Weighted clusters for the mixed-spin (1, 1/2) Heisenberg model on the dice lattice with the diagonals of its squares, J = (1, 1, 1)

Spins 1 (A sites) and 1/2 (B sites) sit on the infinite dice lattice with the diagonals of its squares. Its 2D cell has three sites (A, B1, B2), and B1(1,0) is B1 shifted by (1,0) cells. Each cell's twelve bonds form three symmetry classes:
class 1, J₁ = 1: A–B1, A–B1(1,0), A–B1(0,1), A–B2, A–B2(0,1), A–B2(−1,1) (making a connected net)
class 2, J₂ = 1: B1–B2, B1–B2(−1,0), B1–B2(−1,1) (diagonals, making a connected net)
class 3, J₃ = 1: A–A(1,0), A–A(0,1), A–A(1,−1) (diagonals, making a connected net)
H = Σ J Sᵢ·Sⱼ counts each bond once, with ħ = 1. Bound the ground-state energy per site, e.

Bounds are rounded outwards (lower ones down, upper ones up), and a tiny safety margin can shift even round values. Unless stated otherwise, gaps and percentages come from the printed numbers.

Let c₁, c₂, c₃ be the means of ⟨S·S⟩ over each class. Then e = 2c₁ + c₂ + c₃. Adding angular momenta shows 3c₂ ≥ −5/4 on a three-arm star (B1, B2, B2(−1,0), B2(−1,1)), 3c₁ + 3c₃ ≥ −3 on a tetrahedron (B1, A, A(−1,0), A(0,−1)) and 3c₁ + 2c₂ ≥ −2 on a braced square (B2, A, B1, B1(1,0)). Multiplying by 1/9, 1/3 and 1/3 and summing gives e ≥ −1.8056.

Any state bounds e from above. These repeat a unit along the given cell vectors, perhaps with commuting or disjoint gates on top, so that interval arithmetic can evaluate them on the infinite lattice.
optimized unit | repeated by | e ≤
six unentangled spins | (1,0) (1,−2) | −0.75 + 10⁻⁶
six spins with 24 commuting gates exp(−iθSᶻSᶻ), one a bond, in local axes | (1,0) (1,−2) | −0.9625
one 12-site cluster | (2,−2) (1,1) | −0.9145
one 12-site cluster joined by one 4-site and two 3-site gates | (2,−2) (1,1) | −0.9826

For Anderson's cluster bound, spread one cell's total couplings, 6 for c₁, 3 for c₂ and 3 for c₃, over the matching terms in a cluster, to make an operator W. Averaged over its symmetry copies, ⟨W⟩ = 3e in the ground state, so e ≥ λ/3 for its lowest eigenvalue λ. The weights can be tuned, and other terms added with weights that cancel over equivalent places, since neither changes that average. These are six of 50 clusters tried with tuned weights, each the best trade-off of bound and simplicity in its size range, except IV, picked as a weaker contrast:
I, B1 with four of its six neighbours: B1, A, A(−1,0), A(0,−1), B2(−1,0)
II, B1 with its six neighbours: B1, A, A(−1,0), A(0,−1), B2, B2(−1,0), B2(−1,1)
III, B1 with its six neighbours and one further site: B1, A, A(−1,0), A(0,−1), B2(−1,0), B2, B2(−1,1), A(−1,−1)
IV, a class-3 triangle with three of its 22 neighbours and three further sites: A, A(1,0), A(0,1), B1, B1(2,0), B1(0,2), B2(−1,0), B2(2,0), B2(−1,3)
V, B1 with its six neighbours and three further sites: B1, A, A(−1,0), A(0,−1), B2, B2(−1,0), B2(−1,1), A(1,−1), A(−1,1), A(−1,−1)
VI, a tetrahedron with eight of its 16 neighbours: A, B1, B2, A(0,−1), A(−1,0), A(1,−1), B1(1,0), B1(1,−1), B2(−1,0), B2(−1,1), A(−1,1), A(−1,−1)

The table has certified lower bounds on e, with the number of free weights in brackets. The gap is from a row's best bound to the best trial state's energy, relative to that energy's magnitude, 0.9826.
cluster | sites | bonds by class | equal weights | tuned weights | added pair terms | added four-site terms | gap | seconds
I | 5 | 5+1+3 | −1.8465 | −1.7501 (3) | −1.7501 (4) | −1.7501 (5) | 78% | <0.1
II | 7 | 9+3+3 | −1.5801 | −1.4266 (1) | none free | none free | 45% | 0.1
III | 8 | 10+3+5 | −1.5367 | −1.3259 (8) | −1.3083 (13) | −1.2996 (58) | 32% | 0.7
IV | 9 | 3+3+3 | −2.8043 | none free | none free | none free | 185% | <0.1
V | 10 | 12+3+9 | −1.3691 | −1.2588 (3) | −1.2505 (5) | −1.2459 (15) | 27% | 2
VI | 12 | 16+5+9 | −1.3863 | −1.2334 (14) | −1.2075 (33) | not run | 23% | 20
On VI, tuned weights close 38% of the gap from −1.3863 and added pair terms 6.4%. The 8 sites of III beat the 9 of IV by 1.5047.

Number the sites of VI from 1 to 12. Each row's terms share its weight evenly.
for | terms | equal weight | mean in a ground state of that W | tuned weight
c₁ | 1–2, 2–4 | 0.75 | 0.008 | 1.35
c₁ | 1–3, 3–4 | 0.75 | −0.198 | 1.38
c₁ | 1–7, 4–8 | 0.75 | −0.061 | 0.3
c₁ | 1–10, 4–9 | 0.75 | −0.100 | 0.6
c₁ | 2–5 | 0.375 | −0.363 | 0.64
c₁ | 3–6 | 0.375 | 0.450 | 0.55
c₁ | 5–9, 5–10 | 0.75 | 0.341 | 0.64
c₁ | 6–7, 6–8 | 0.75 | −0.701 | 0.24
c₁ | 9–12, 10–11 | 0.75 | −0.611 | 0.3
c₂ | 2–3 | 0.6 | −0.244 | 0.99
c₂ | 2–9, 2–10 | 1.2 | −0.409 | 0.91
c₂ | 3–7, 3–8 | 1.2 | −0.382 | 1.1
c₃ | 1–4 | 1/3 | −0.767 | 0.53
c₃ | 1–5, 4–5 | 2/3 | −0.484 | 1
c₃ | 1–6, 4–6 | 2/3 | −0.577 | 0.54
c₃ | 1–11, 4–12 | 2/3 | −0.798 | 0.45
c₃ | 5–11, 5–12 | 2/3 | −0.910 | 0.48
Equal weights let c₁ be −0.701 on 6–7 but 0.450 on the equivalent 3–6. Tuning gives these two terms the weights 0.12 and 0.55, and both means become −0.112 in a mixture of the tuned W's lowest states. For total Sᶻ = 0, 1, 2, 3, 4, W's lowest levels are −3.7005, −3.7005, −3.6910, −3.6103, −3.3432, and no other sector goes below the least of them. With these rounded weights, interval Cholesky factorization proves W ≥ −3.7006, so e ≥ −1.2336. The table's −1.2334 comes from a separate certificate, with the weights tuned to seven decimals.

That optimum still tells apart operators that the lattice makes equivalent. Added terms equalize the sets (a), (b) and (c) in turn, each the best of up to four tried, using eleven of the 19 further free weights.
set | added terms | mean just before its turn | weight
(a) | S·S on 3–11, 3–12 | −0.132 | −0.136
(a) | S·S on 5–7, 5–8 | −0.193 | 0.141
(a) | S·S on 6–9, 6–10 | −0.325 | −0.034
(a) | S·S on 7–11, 8–12 | 0.328 | 0.145
(a) | S·S on 9–11, 10–12 | −0.288 | −0.116
(b) | S·S on 1–8, 4–7 | 0.133 | 0.252
(b) | S·S on 1–9, 4–10 | 0.107 | 0.363
(b) | S·S on 2–6 | 0.086 | −0.178
(b) | S·S on 2–11, 2–12 | 0.056 | −0.561
(b) | S·S on 3–5 | 0.114 | 0.124
(c) | S·S on 2–7, 2–8 | 0.167 | −0.383
(c) | S·S on 3–9, 3–10 | 0.180 | 0.26
(c) | S·S on 7–8 | 0.191 | 0.037
(c) | S·S on 9–10 | 0.183 | 0.086
The 17 earlier weights are now 1.527, 1.194, 0.441, 0.713, 0.662, 0.348, 0.652, 0.269, 0.194, 1.003, 1.427, 0.57, 0.571, 1.044, 0.521, 0.449, 0.415. With this rounding, W ≥ −3.6256, so e ≥ −1.2086, a gain of 0.025. With unrounded weights, the three steps bring 62.7%, 33.6% and 3.7% of the gain. The table's −1.2075 comes from a separate certificate, with all 33 free weights tuned to seven decimals.

The best lower bound is the table's entry for VI with added pair terms, whose certificate isn't printed. So −1.2075 ≤ e ≤ −0.9826, which is 0.2326 to 0.4575 below the unentangled state's −0.75.
uncertified mean | optimum of cluster VI | best trial state | difference × coefficient in e
c₁ | −0.0957 | −0.2016 | −0.2118
c₂ | −0.3393 | −0.1764 | 0.1629
c₃ | −0.6768 | −0.4029 | 0.2739
The last column adds up to 0.2250, which differs from cluster VI's gap of 0.2249 owing to rounding.

Retuning cluster V, without added terms, at other values of J₂ gives these bounds, beside its uncertified means:
J₂ | e ≥ | c₁ | c₂ | c₃
0.25 | −1.1285 | −0.34 | 0.01 | −0.45
0.5 | −1.1370 | −0.31 | −0.08 | −0.49
0.75 | −1.1831 | −0.18 | −0.28 | −0.62
1.25 | −1.3478 | −0.10 | −0.36 | −0.69
1.5 | −1.4388 | −0.09 | −0.37 | −0.70
2 | −1.6288 | −0.06 | −0.39 | −0.72
Used as a trial state at another J₂, the original ground state has energy e + (c₂)(J₂ − 1), which can't be below that row's bound. Since e ≤ −0.9826, J₂ = 2 gives c₂ ≥ (−1.6288 + 0.9826)/1 ≥ −0.647 and J₂ = 0.25 gives c₂ ≤ (−1.1285 + 0.9826)/(−0.75) ≤ 0.195.